Lower bounds from smaller clusters, for charges (+4, −1, −1, −1, −1) of masses (3, 2, 1.5, 1, 1) in a plane

Five point charges move in a continuous plane, with H = Σ pᵢ²/2mᵢ + Σᵢ<ⱼ qᵢqⱼ/rᵢⱼ and ħ = 1. Particles 1 to 5 have charges +4, −1, −1, −1, −1 and masses 3, 2, 1.5, 1, 1. E is the bottom of the spectrum, at zero total momentum, with identical particles symmetric in space. Labels such as 12 name groups of particles. Bound E by splitting H.

Bounds are rounded outwards (lower ones down, upper ones up). Gaps, and percentages of them, come from the printed numbers.

If H is split into pieces, E is at least the sum of their ground energies. An attraction −g/r with kinetic energy νk²/2, where the momentum k is conjugate to the separation, has the ground energy −2g²/ν. An isolated pair has ν = 1/mᵢ + 1/mⱼ:
attracting pairs | g | ν | energy alone
12 | 4 | 5/6 | −38.4
13 | 4 | 1 | −32
14, 15 | 4 | 4/3 | −24

Drop the repulsions (23, 24, 25, 34, 35, 45) and divide each particle's kinetic energy equally among its attractions. Rounded down, the pairs get ν₁₂ = 7/12; ν₁₃ = 0.75; ν₁₄ = ν₁₅ = 13/12, so E ≥ −2[16/(7/12) + 16/0.75 + 2 × 16/(13/12)] ≥ −156.61. Better, particle 1 gives 0.75 to 12 and 0.25 to 13. Then ν₁₂ = ν₁₃ = 0.75; ν₁₄ = ν₁₅ = 1, and E ≥ −2[2 × 16/0.75 + 2 × 16/1] ≥ −149.34.

At zero total momentum p₁ can be eliminated, and any combination Σcₙpₙ with cⱼ − cᵢ = 1 (and c₁ = 0) is conjugate to the separation of i and j. A semidefinite program picks
k₁₂ = p₂ + 0.214p₃ + 0.23p₄ + 0.23p₅, ν₁₂ = 0.79
k₁₃ = 0.151p₂ + p₃ + 0.171p₄ + 0.171p₅, ν₁₃ = 0.939
k₁₄ = 0.092p₂ + 0.097p₃ + p₄ + 0.106p₅, ν₁₄ = 1.249
k₁₅ = 0.092p₂ + 0.097p₃ + 0.106p₄ + p₅, ν₁₅ = 1.249
To three decimals, Σνk² is 0.833p₂² + 0.999p₃² + 1.332p₄² + 1.332p₅² + 0.666p₂·p₃ + 0.666p₂·p₄ + 0.666p₂·p₅ + 0.667p₃·p₄ + 0.667p₃·p₅ + 0.668p₄·p₅, and twice the kinetic energy is 0.833p₂² + p₃² + 1.333p₄² + 1.333p₅² + 0.667p₂·p₃ + 0.667p₂·p₄ + 0.667p₂·p₅ + 0.667p₃·p₄ + 0.667p₃·p₅ + 0.667p₄·p₅. Unrounded, the latter minus the former is positive semidefinite. So E ≥ −2[16/0.79 + 16/0.939 + 2 × 16/1.249] ≥ −125.83.

A triple can also keep part of a repulsion. Each takes a positive part of the kinetic form, which fixes its three ν (rounded here, with their shares of the isolated values; the rest of each is spent in triples that lack that pair). Its energy is at least inf (hφ)/φ for its Hamiltonian h and any φ > 0 (Barta). Here log φ is a polynomial of 255 terms in compactified distances, and Bernstein expansions verify the infimum. With optimized shares:
123: potential −1.6/r₁₂ − 1.68/r₁₃ + 1/r₂₃, with ν₁₂ = 0.3234 (39%), ν₁₃ = 0.4023 (40%), ν₂₃ = 0.3355 (29%). Its pair 12 alone would have −15.83, and the triple is above −21.322.
124 (and likewise 125): potential −1.2/r₁₂ − 1.48/r₁₄ + 1/r₂₄, with ν₁₂ = 0.2506 (30%), ν₁₄ = 0.4582 (34%), ν₂₄ = 0.3697 (25%). Its pair 12 alone would have −11.49, and the triple is above −13.971.
134 (and likewise 135): potential −1.16/r₁₃ − 1.4/r₁₄ + 1/r₃₄, with ν₁₃ = 0.2917 (29%), ν₁₄ = 0.4597 (34%), ν₃₄ = 0.4107 (25%). Its pair 13 alone would have −9.226, and the triple is above −11.385.
145: potential −1.12/r₁₄ − 1.12/r₁₅ + 1/r₄₅, with ν₁₄ = 0.3883 (29%), ν₁₅ = 0.3883 (29%), ν₄₅ = 0.4438 (22%). Its pair 14 alone would have −6.461, and the triple is above −7.705.
So E ≥ −21.322 − 2 × 13.971 − 2 × 11.385 − 7.705 ≥ −79.74.

From above, 300 correlated Gaussians give E ≤ −76.82, in ball arithmetic. Relative to that energy:
pieces | E ≥ | gap | seconds
pairs, equal shares | −156.61 | 104% | –
pairs, tuned shares | −149.34 | 94% | –
pairs, mixed momenta | −125.83 | 64% | 0.03
triples | −79.74 | 3.8% | 130
Thus −79.74 ≤ E ≤ −76.82, from the row for triples. Triples close 94% of the gap that pairs leave.

The rest is uncertified. The triples' own trial energies add up to −79.03, so up to about 24% of their gap comes from bounding them, and the rest from the splitting. With the repulsions dropped, the best triples would give about −125. In the Gaussian state the repulsion is 8.79 (23), 12.5 (24, 25), 11.2 (34, 35) and 4.37 (45), or 75% of the pairs' gap of 49.01. Each triple's mean in that state exceeds its bound. The last column is the loss, relative to |E|, of the best splitting without that triple and its copies.
triple | mean | excess, over all copies | loss without it
123 | −20.739 | 0.583 | 12%
124 (×2) | −13.481 | 0.980 | 18%
134 (×2) | −10.918 | 0.934 | 16%
145 | −7.288 | 0.417 | 5.8%

The relaxations' optimal ⟨1/r⟩, beside the Gaussian state's:
pairs | coupling | pairs' optimum | triples' optimum | Gaussians
12 | −4 | 20.3 | 17 | 17.5
13 | −4 | 17.0 | 13 | 13.5
14, 15 | −4 | 12.8 | 8.5 | 8.31
23 | +1 | dropped | 8.0 | 8.79
24, 25 | +1 | dropped | 5.7 | 6.23
34, 35 | +1 | dropped | 5.0 | 5.60
45 | +1 | dropped | 3.9 | 4.37